A Landau-level droplet of six bosons at L = 33 with V₀ and V₂ repulsion: bounds from smaller clusters

Six bosons in the plane are restricted to one Landau level, with orbitals of angular momentum 0, 1, 2, … and total angular momentum L = 33, which leaves 1,729 states. A pair of relative angular momentum m (even) has the energy V_m = 1 at m = 0, 0.25 at m = 2 and 0 beyond. Bound the least interaction energy E.

Bounds are rounded outwards (lower ones down, upper ones up), the certificate's constant down, and the first term of each S(x) up. Gaps come from the printed numbers.

The energy is Σ V_m n_m, where n_m ≥ 0 is the mean number of pairs with that m, so conditions on the n_m bound it from below. The m of the 15 pairs sum to 6/2 times the part of L that isn't in the centre of mass, so Σ m n_m ≤ 6·33/2 = 99, a mean m ≤ 33/5. That allows n₄ = 15, so it gives only E ≥ 0.

The guiding-centre structure factor at wave number √x is a mean square. Averaged over directions, that says S(x) = 3 exp(x/2) + Σ n_m L_m(x) ≥ 0, with Laguerre's L_m. With the first term rounded up, that optimum has S(0.8) ≈ 4.48 + 15·(−0.604) ≈ −4.6. Imposing it at 19 points up to x = 5 gives 0.21, at n₂ ≈ 0.879, n₄ ≈ 9.78, n₁₂ ≈ 1.32 and n₁₄ ≈ 3.02 (rounded afterwards). The rounded certificate is V_m ≥ 0.3783 − 0.0364 m + 0.0926 L_m(0.6) + 0.347 L_m(0.7) for m = 0, 2, …, 32, so E ≥ 15·0.3783 − 0.0364·99 − 0.0926·4.05 − 0.347·4.26 ≥ 0.21.

Clusters give another bound. Let e_k(M) be the least energy of k particles with angular momentum M. Any k of the six have the same energy per pair as the whole, and a mean internal M ≤ 33(k − 1)/5, so the lower convex hull of e_k over all M ≤ 33 bounds that energy. Only M near the mean are listed, but the hull also takes in the others, bounded by diagonalization or by the hull for k − 1.
k = 3, mean M ≤ 66/5: the bound on e₃(12) is already 0, so there is no gain.
k = 4, mean M ≤ 99/5: for M = 15 to 24, e₄ ≥ 0.5644, 0.2847, 0.2847, 0.2756, 0.2756, 0.0798, 0.0798, 0.0798, 0.0798, 0. The hull rests on M = 16 and 20, so E ≥ (15/6)·[(1/20)·0.2847 + (19/20)·0.0798] ≥ 0.22.
k = 5, mean M ≤ 132/5: for M = 22 to 31, e₅ ≥ 0.883, 0.8146, 0.6704, 0.5354, 0.5354, 0.4684, 0.4028, 0.4028, 0.2467, 0.2467. The hull rests on M = 25 and 30, so E ≥ (15/10)·[(18/25)·0.5354 + (7/25)·0.2467] ≥ 0.68.

From above, the best single configuration, in the orbitals 0² 7³ 12¹ (exponents are occupations), has n₀, n₂, …, n₁₄ ≈ 2.30, 2.40, 4.33, 2.23, 1.08, 0.49, 0.35, 0.69 and, from all its unrounded n_m, E ≤ 2.91. Diagonalization gives 0.10, 3.95, 3.59, 1.54, 1.41, 1.34, 1.26, 0.98 and E ≤ 1.09.
bound | largest matrix | E ≥ | gap/1.09 | time
pairs | 1 | 0.00 | 100% | –
pairs and S(x) | 1 | 0.21 | 81% | 30 ms
k = 3 | 37 | 0.00 | 100% | 9 ms
k = 4 | 169 | 0.22 | 80% | 30 ms
k = 5 | 918 | 0.68 | 38% | 0.9 s

For L = 30 to 35, the best of these methods, rerun at each L, put E in [0.92, 1.17], [0.82, 1.17], [0.75, 1.16], [0.68, 1.09], [0.61, 1.00], [0.54, 0.81].